One hole at infinite repulsion on the complete bipartite graph of 2 + 3 sites

Four electrons, at most one to a site, move with the hopping T for each spin, whose one-particle matrix is also called T. For this Hamiltonian H, enclose the lowest eigenvalue E₀, and compare it with the fully polarized states, for
  (a) T = (3c₁†c₃ + 3c₁†c₄ + 3c₁†c₅ + 2c₂†c₃ + 2c₂†c₄ + 2c₂†c₅ + h.c.)
  (b) T = (c₁†c₃ + c₁†c₄ + c₁†c₅ + c₂†c₃ + c₂†c₄ + c₂†c₅ + h.c.)
  (c) T = (c₁†c₃ + c₁†c₄ + c₁†c₅ + 2c₂†c₃ + c₂†c₄ + 2c₂†c₅ + h.c.)

Bounds are rounded outwards (lower ones down, upper ones up). Percentages come from the rounded numbers as printed.

(a) Split a state by the hole's site. Each hop maps one part unitarily onto another, so by Cauchy–Schwarz the energy is at least that of one particle whose amplitudes are the parts' norms, with every hopping negative (Nagaoka). For a positive vector, the least ratio of image to vector bounds that matrix from below. The negative hoppings map (10, 7, 7, 7, 7) to (−63, −42, −44, −44, −44), so E₀ ≥ −63/10 = −6.3.

Among polarized electrons the hole moves with −T. Here −T already has only negative hoppings, so a polarized state is a ground state. The amplitudes (3, 2, 2, 2, 2) go to (−18, −12, −13, −13, −13), and ⟨H⟩ = −156/25 = −6.24.

Hence −6.3 ≤ E₀ ≤ −6.24, a gap of 0.96% of the trial energy's depth below the spectrum's mean (at 0). Numerically (uncertified) E₀ ≈ −6.2450, so the lower bound has 92% of the slack.

(b) The negative hoppings map (11, 11, 9, 9, 9) to (−27, −27, −22, −22, −22), so E₀ ≥ −27/11 ≥ −2.4546.

Here −T already has only negative hoppings, so a polarized state is a ground state. The amplitudes (5, 5, 4, 4, 4) go to (−12, −12, −10, −10, −10), and ⟨H⟩ = −240/98 = −120/49 ≤ −2.4489.

Hence −2.4546 ≤ E₀ ≤ −2.4489, a gap of 0.23% of the trial energy's depth below the spectrum's mean (at 0). Numerically E₀ ≈ −2.44949, so the lower bound has 90% of the slack.

(c) The negative hoppings map (14, 24, 18, 11, 18) to (−47, −83, −62, −38, −62), so E₀ ≥ −83/24 ≥ −3.4584.

Here −T already has only negative hoppings, so a polarized state is a ground state. The amplitudes (4, 7, 5, 3, 5) go to (−13, −23, −18, −11, −18), and ⟨H⟩ = −426/124 = −213/62 ≤ −3.4354.

Hence −3.4584 ≤ E₀ ≤ −3.4354, a gap of 0.67% of the trial energy's depth below the spectrum's mean (at 0). Numerically E₀ ≈ −3.4396, so the lower bound has 82% of the slack.